An infinite trigonal-prismatic (1H) layer of GeTe₂, with a cell of 7.2 bohr and model ions

The sheet has two axes of 7.2 bohr at 120°, and each cell holds Ge at (0, 0, 0) and Te at (1/3, 2/3, 3.05), (1/3, 2/3, −3.05), given as two fractions of those axes and a height z in bohr. The atoms are clamped model ions, with Z = 4, r_c = 0.95 for Ge, and Z = 6, r_c = 1 for Te. They repel as point charges, and attract an electron by −Z[erf(2r/r_c + 2) + erf(2r/r_c − 2)]/2r. Electrons, N = 16 per cell, move in all of three-dimensional space with kinetic energy p²/2 and repulsion 1/r (atomic units). Bound the ground-state energy per cell, e, in the limit of large periodic supercells.

Bounds are rounded outwards (lower ones down, upper ones up). Gaps and percentages come from the printed numbers.

From below. Replace the repulsion by erf(r/s)/r with s = 1.7, which is smaller and has a positive Fourier transform. Its energy then lies above its tangent at any reference charge (Onsager). Neutralize each ion by Gaussian clouds ∝ exp(−r²/w²), with the charges Ge 4 (w = 2.1); Te 6 (w = 2). The electrons become independent, and a cloud of charge q adds q erf(r/√(w² + s²))/r to its ion's potential, which makes it short-ranged:

r | 0.5 | 1 | 2 | 3 | 5
Ge | 0.93 | −0.64 | −0.59 | −0.16 | −0.0071
Te | 1.6 | −0.54 | −0.84 | −0.21 | −0.0085

The constants per cell are −N/(s√π) = −5.310 for the electrons' self-energy, −14.948 for the clouds', and 0.977 from the leftover repulsions Σqq′ erfc(d/√(w² + w′² + s²))/d between sites at distance d. They come from these pairs, at unrounded d:

pair | d | number per cell | energy
Ge–Te | 5.156 | 6 | 0.840
Te–Te | 6.100 | 1 | 0.053
Ge–Ge | 7.200 | 3 | 0.019
Te–Te | 7.200 | 6 | 0.061
Ge–Te | 8.856 | 6 | 0.003
others | – | – | 0.001

Neumann walls can only lower the levels, so cut space at a centred slab of thickness 17. Outside it the potential exceeds −0.0037, so nothing there lies below the Fermi level, −0.123. Each screened ion's potential is negative from the walls on, so adding its mirror images lowers the potential inside and makes it periodic. Those bands are certified with 1756 cosine and plane waves, where a Schur complement for the others costs 0.0054, and on 100 k-points, where concavity in k costs 0.027. With both allowances they sum to at least −4.981, and the occupied ones, with all but the farthest waves' part of that complement, are:

band | parity | near k = 0 | sampled range | electrons | energy
1 | even in z | −0.610 | −0.610 to −0.539 | 2 | −1.136
2 | odd in z | −0.527 | −0.527 to −0.481 | 2 | −0.996
3 | even in z | −0.340 | −0.433 to −0.340 | 2 | −0.792
4 | even in z | −0.173 | −0.290 to −0.173 | 2 | −0.520
5 | odd in z | −0.170 | −0.276 to −0.169 | 2 | −0.475
6 | even in z | −0.173 | −0.250 to −0.173 | 2 | −0.452
7 | odd in z | −0.111 | −0.206 to −0.111 | 1.98 | −0.318
8 | even in z | −0.150 | −0.150 to −0.095 | 0.44 | −0.060
9 | odd in z | −0.111 | −0.139 to −0.111 | 1.58 | −0.204
The energies total −4.953. Concavity, the farthest waves and rounding take off another 0.028.

From above. Take Bloch orbitals that vanish on the walls (1665 waves, periodic parts frozen around each of 25 k-points). Confining the electric field to the slab can only raise its energy (Thomson), which bounds the electrostatics by an Ewald sum over mirror images, whose cores only repel. The freezing damps exchange at separation r by no more than a factor 1 − (r/17)², and what lies beyond is negative and dropped.

trial state | kinetic | ions and Hartree ≤ | exchange ≤ | e ≤ | time
unpolarized | 6.359 | −22.263 | −4.101 | −20.00 | 14 s

The lower bound depends on the clouds as follows, each with its own s. The sums list the three constants in the order above, and gaps are relative to the trial state's exchange energy.

clouds | s | constants + bands | e ≥ | gap to −20.00, over 4.101 | time
points (w = 0) | 2.5 | −3.611 − 19.859 + 0.104 − 3.588 | −26.96 | 170% | 3 s
Ge 4 (w = 2.1); Te 6 (w = 2) | 1.7 | −5.310 − 14.948 + 0.977 − 4.981 | −24.27 | 104% | 4 s

At fixed clouds, s trades two losses, measured here in the best trial state: the dropped repulsion erfc(r/s)/r, mirror images included, and the energy of the density's fluctuations about its mean.

s | dropped repulsion | fluctuations | constants + bands | e ≥
0.77 | 0.357 | 7.93 | −11.723 − 16.800 + 0.463 − 1.163 | −29.23
1.2 | 0.892 | 4.07 | −7.523 − 16.039 + 0.632 − 2.291 | −25.23
1.7 | 1.84 | 2.26 | −5.310 − 14.948 + 0.977 − 4.981 | −24.27
2.1 | 2.86 | 1.55 | −4.299 − 14.013 + 1.410 − 7.767 | −24.67
2.5 | 4.09 | 1.13 | −3.611 − 13.086 + 2.015 − 10.952 | −25.64

The walls can also be moved in. The spreads are the electrons' uncertified rms z.

slab | potential outside ≥ | e ≥ (Neumann) | spread | e ≤ (Dirichlet) | spread
13 | −0.12 | −24.40 | 3.08 | −19.84 | 2.94
15 | −0.023 | −24.28 | 3.01 | −19.97 | 3.01
17 | −0.0037 | −24.27 | 2.99 | −20.00 | 3.03

So −24.27 ≤ e ≤ −20.00, a gap of 0.267 per electron. Per cell it is 104% of the trial exchange energy and 21% of the upper bound's size. Narrowing the slab to 13 costs 0.13 below and 0.16 above. At s = 1.7 the two losses make up 43.1% and 52.9% of the gap, and the band sum's allowances 0.8%, which leaves 3.2% for the rest.